Bottom of the lowest band, from local energies, in an orthorhombic lattice with space group Pmn2₁

A particle in the infinite continuum has H = −∇² + V, where

V = 0.4 C₁ + 0.5 C₂ + 0.4 C₃ + 0.5 C₄
C₁ = cos y
C₂ = cos x sin y
C₃ = sin y sin z
C₄ = cos x cos z

The coordinates are the phases bᵢ·r of the cell's reciprocal basis, so ∇² = ∂x² + 0.75∂y² + 1.25∂z², with energies in units of ħ²b₁²/2m. Reciprocal vectors G = (h, j, l) have integer entries, and |G|² = h² + 0.75j² + 1.25l². Bound the least energy E₀, which is measured from V's mean.

Bounds and percentage ranges are rounded outwards (lower limits down, upper ones up). Percentages come from the printed numbers.

Term by term V ≥ −(0.4×1 + 0.5×1 + 0.4×1 + 0.5×1) = −1.8, and subdividing the cell proves V ≥ v = −1.25. To improve on E₀ ≥ −1.25, write H = (∇ + ∇S)†·(∇ + ∇S) + ε, with S real and periodic. Here ε = V + ∇²S − |∇S|² is the local energy of exp(−S). The first term is nonnegative and annihilates exp(−S), so min ε ≤ E₀ ≤ max ε (Barta).

Build S from C₁, C₂, C₃ and C₄. Each symmetrized wave C below has −∇²C = tC, so its coefficient in ∇Cᵢ·∇Cⱼ is that in CᵢCⱼ times (tᵢ + tⱼ − t)/2.

wave | t | size at most
C₁ | 0.75 | 1
C₂ | 1.75 | 1
C₃ | 2 | 1
C₄ | 2.25 | 1
C₅ = sin y cos z | 2 | 1
C₆ = cos x sin z | 2.25 | 1
C₇ = cos x cos y cos z | 3 | 1
C₈ = cos 2y | 3 | 1
C₉ = cos 2x | 4 | 1
C₁₀ = cos x sin 2y | 4 | 1
C₁₁ = sin 2y sin z | 4.25 | 1
C₁₂ = cos 2z | 5 | 1
C₁₃ = cos x cos 2y sin z | 5.25 | 1
C₁₄ = cos 2x sin y cos z | 6 | 1
C₁₅ = cos x sin y sin 2z | 6.75 | 1
C₁₆ = cos 2x cos 2y | 7 | 1
C₁₇ = cos 2y cos 2z | 8 | 1
C₁₈ = cos 2x cos 2z | 9 | 1

C₁² = 1/2 + (1/2) C₈, so |∇C₁|² = 3/8 − (3/8) C₈
C₁C₂ = (1/2) C₁₀, so ∇C₁·∇C₂ = −(3/8) C₁₀
C₁C₃ = (1/2) C₁₁, so ∇C₁·∇C₃ = −(3/8) C₁₁
C₁C₄ = C₇, so ∇C₁·∇C₄ = 0
C₂² = 1/4 − (1/4) C₈ + (1/4) C₉ − (1/4) C₁₆, so |∇C₂|² = 7/16 − (1/16) C₈ − (1/16) C₉ + (7/16) C₁₆
C₂C₃ = (1/2) C₆ − (1/2) C₁₃, so ∇C₂·∇C₃ = (3/8) C₆ + (3/8) C₁₃
C₂C₄ = (1/2) C₅ + (1/2) C₁₄, so ∇C₂·∇C₄ = (1/2) C₅ − (1/2) C₁₄
C₃² = 1/4 − (1/4) C₈ − (1/4) C₁₂ + (1/4) C₁₇, so |∇C₃|² = 1/2 − (1/8) C₈ + (1/8) C₁₂ − (1/2) C₁₇
C₃C₄ = (1/2) C₁₅, so ∇C₃·∇C₄ = −(5/8) C₁₅
C₄² = 1/4 + (1/4) C₉ + (1/4) C₁₂ + (1/4) C₁₈, so |∇C₄|² = 9/16 + (1/16) C₉ − (1/16) C₁₂ − (9/16) C₁₈

For S = s₁C₁ + s₂C₂ + s₃C₃ + s₄C₄, ε has mean −0.375 s₁² − 0.4375 s₂² − 0.5 s₃² − 0.5625 s₄², and its terms include C₁ times 0.4 − 0.75 s₁, C₂ times 0.5 − 1.75 s₂, C₃ times 0.4 − 2 s₃ and C₄ times 0.5 − 2.25 s₄.

The coefficients 8/15, 2/7, 0.2 and 2/9 would make ∇²S cancel V. Tuned for a term-by-term estimate, S = 0.26 C₁ + 0.28 C₂ + 0.2 C₃ + 0.22 C₄ gives
ε = −0.106875 + 0.205 C₁ + 0.01 C₂ + 0.005 C₄ − 0.0616 C₅ − 0.042 C₆ + 0.03525 C₈ + 0.001875 C₉ + 0.0546 C₁₀ + 0.039 C₁₁ − 0.001975 C₁₂ − 0.042 C₁₃ + 0.0616 C₁₄ + 0.055 C₁₅ − 0.0343 C₁₆ + 0.02 C₁₇ + 0.027225 C₁₈.
The waves add up to at most 0.6965 in size, so E₀ ≥ −0.804.

Tuned for the true minimum, S = 0.3 C₁ + 0.21 C₂ + 0.17 C₃ + 0.21 C₄ gives
ε = −0.0923 + 0.175 C₁ + 0.1325 C₂ + 0.06 C₃ + 0.0275 C₄ − 0.0441 C₅ − 0.026775 C₆ + 0.04011875 C₈ + 0.04725 C₁₀ + 0.03825 C₁₁ − 0.00085625 C₁₂ − 0.026775 C₁₃ + 0.0441 C₁₄ + 0.044625 C₁₅ − 0.01929375 C₁₆ + 0.01445 C₁₇ + 0.02480625 C₁₈.
At (0, π, π/2), ε ≈ −0.338, and subdivision proves −0.341 ≤ ε ≤ 0.27 everywhere.

Since min ε is concave in S, it can be maximized numerically, and then proved by subdivision. The listed waves join S in order of their terms' sizes in the last ε above. The shortfall is measured from the upper end of −0.1739 ≤ E₀ ≤ −0.1738, which Ritz's method and a Schur complement give in 585 fully symmetric functions (the ground state is positive, so it has that symmetry).

waves in S | rounded coefficients of C₁, C₂, C₃, C₄ | E₀ ≥ | relative shortfall | time
C₁, C₂, C₃ and C₄ | 0.30, 0.21, 0.16, 0.21 | −0.339 | 95% | 65 ms
+ C₁₀, C₁₅ | 0.30, 0.21, 0.16, 0.21 | −0.339 | 95% (no gain) | 0.2 s
+ C₅, C₈, C₁₄ | 0.42, 0.25, 0.18, 0.20 | −0.274 | 58% | 0.2 s
+ C₆, C₁₁, C₁₃, C₁₆, C₁₈ | 0.43, 0.27, 0.19, 0.21 | −0.209 | 20% | 0.9 s
+ C₇, C₉, C₁₂, C₁₇ | 0.43, 0.27, 0.19, 0.22 | −0.201 | 16% | 1.6 s
+ 18 more from the previous row's ε | 0.45, 0.28, 0.20, 0.21 | −0.190 | 9.3% | 0.9 s

The dual of the first row minimizes the energy over densities subject only to the uncertainty relation ⟨−∇²⟩ ≥ (9/64) ⟨C₁⟩²/⟨3/8 − (3/8) C₈⟩ and those for other mixtures of C₁, C₂, C₃ and C₄. These means are uncertified:

mean of | relaxed density | ground state
C₁ | −0.41 | −0.41
C₂ | −0.33 | −0.13
C₃ | −0.16 | −0.09
C₄ | −0.29 | −0.11
−∇² | 0.20 | 0.15

Second-order perturbation theory gives −0.4²×(1/2)/0.75 − 0.5²×(1/4)/1.75 − 0.4²×(1/4)/2 − 0.5²×(1/4)/2.25 ≈ −0.190159, which is provably too low, by 9.3% to 9.5% of |E₀|.